The one-dimensional soft-Coulomb model of [He–He–H]²⁺

Three electrons on a continuous line repel by w(r) = 1/√(r² + 2.25), in atomic units. Fixed nuclei of charges 2, 2 and 1 at x = −2, 0 and 2 attract each with v(x) = −2/√((x + 2)² + 2.25) − 2/√(x² + 2.25) − 1/√((x − 2)² + 2.25). E is the lowest doublet. Nuclear repulsion is not included.

Bounds, including those on v, orbital energies and Onsager's cost, are rounded outwards (lower ones down, upper ones up). Gaps and the percentage recovered come from the printed numbers.

Cutting the line at ±10 with Neumann conditions can only lower E, and v ≥ −0.527 outside. With one, two or three electrons out there, their repulsion dropped and the rest bounded as below, the energy is at least −4.139 − 0.527 = −4.666, −2.325 − 2 × 0.527 = −3.379 or −3 × 0.527 = −1.581. So a lower bound for |x| < 10 holds on the whole line, up to −4.666.

At the nuclei, v(−2) = −4/3 − 2/√6.25 − 1/√18.25 = −2.367, v(0) = −2/√6.25 − 4/3 − 1/√6.25 = −2.533 and v(2) = −2/√18.25 − 2/√6.25 − 2/3 = −1.935. Inside the cuts, orbitals 1 to 6 have energies of at least −2.325, −1.879, −1.476, −1.137, −0.882, −0.703. Dropping w gives E ≥ −2 × 2.325 − 1.879 = −6.529.

Onsager: w is positive definite, so the three electrons with countercharges 1.1, 1.1 and 0.6 at −2, 0 and 2 have energy ≥ 0, self-terms included. In place of their repulsion, v becomes −0.9/√((x + 2)² + 2.25) − 0.9/√(x² + 2.25) − 0.4/√((x − 2)² + 2.25), at a cost of ½(3 + 1.1² + 1.1² + 0.6²)w(0) + 1.87w(2) + 0.66w(4) ≤ 2.830. The new levels inside the cuts give E ≥ −2 × 0.980 − 0.694 − 2.830 = −5.484, recovering 81% of w's effect (about 1.29).

A preliminary trial state gives E ≤ −5.23. Bazley's inequality w ≥ P[P(w + c)⁻¹P]⁻¹P − c holds for any projection P and shift c > 0. If P keeps the orbital products with energy under the cutoff −5.23 + 3c, all others stay at or above −5.23, and a finite matrix gives the bound. Projected singly, the pairs in the orbitals (1,1,2), even or odd under exchange, would trade means for harmonic means:
pair | number | ⟨w⟩ | 1/⟨1/(w + 0.2)⟩ − 0.2
(1,1) even | 1 | 0.527 | 0.504
(1,2) odd | 1.5 | 0.447 − 0.073 ≈ 0.374 | 0.355
(1,2) even | 0.5 | 0.447 + 0.073 ≈ 0.520 | 0.496
First order is about −6.529 + 0.527 + 1.5 × 0.374 + 0.5 × 0.520 ≈ −5.181. The cutoff −4.63 keeps 31 doublets and gives −5.242. The best trial state's main configurations in the first eight orbitals have these uncertified weights.
orbitals | energy | in that matrix's lowest state | in the best trial state
(1,1,2) | −2 × 2.325 − 1.879 = −6.529 | 0.9196 | 0.9168
(1,2,3) | −2.325 − 1.879 − 1.476 = −5.680 | 0.0423 | 0.0437
(1,1,4) | −2 × 2.325 − 1.137 = −5.787 | 0.0317 | 0.0327
(1,1,3) | −2 × 2.325 − 1.476 = −6.126 | 0.0051 | 0.0051
(1,1,6) | −2 × 2.325 − 0.703 = −5.353 | 0.0003 | 0.0003
(2,2,4) | −2 × 1.879 − 1.137 = −4.895 | 0.0002 | 0.0003
(2,3,3) | −1.879 − 2 × 1.476 = −4.831 | 0.0002 | 0.0002
all others | – | 0.0006 | 0.0009

Rayleigh–Ritz with walls at ±10 gives upper bounds, and gaps are relative to w's effect, 1.29.
c | cutoff | Neumann states | lower | upper | gap | time
0.2 | −4.63 | 31 | −5.2418 | −5.2384 | 0.26% | 30 ms
0.5 | −3.73 | 92 | −5.23975 | −5.23893 | 0.064% | 40 ms
1 | −2.23 | 356 | −5.23925 | −5.23913 | 0.0093% | 80 ms
2 | 0.77 | 1432 | −5.2391702 | −5.2391613 | 0.00069% | 1.0 s
With fewer states, Neumann cuts at ±4 give −5.300 inside but only −5.581 outside, and walls there give −5.175. Neumann cuts at ±6 give −5.241 inside and −5.054 outside, and walls there give −5.237. Altogether −5.2391702 ≤ E ≤ −5.2391613.

Moving the three nuclei gives:
spacings | nuclear repulsion | that plus E
1, 1 | 6w(1) + 2w(2) = 4.1282 | [−1.72974, −1.72968]
1.5, 1.5 | 6w(1.5) + 2w(3) = 3.4247 | [−2.13173, −2.13156]
2, 2 | 6w(2) + 2w(4) = 2.86816459 | [−2.3710057, −2.3709967]
2.5, 2.5 | 6w(2.5) + 2w(5) = 2.4411 | [−2.49466, −2.49457]
3.5, 3.5 | 6w(3.5) + 2w(7) = 1.8550 | [−2.56578, −2.56561]
The total falls at each step outwards.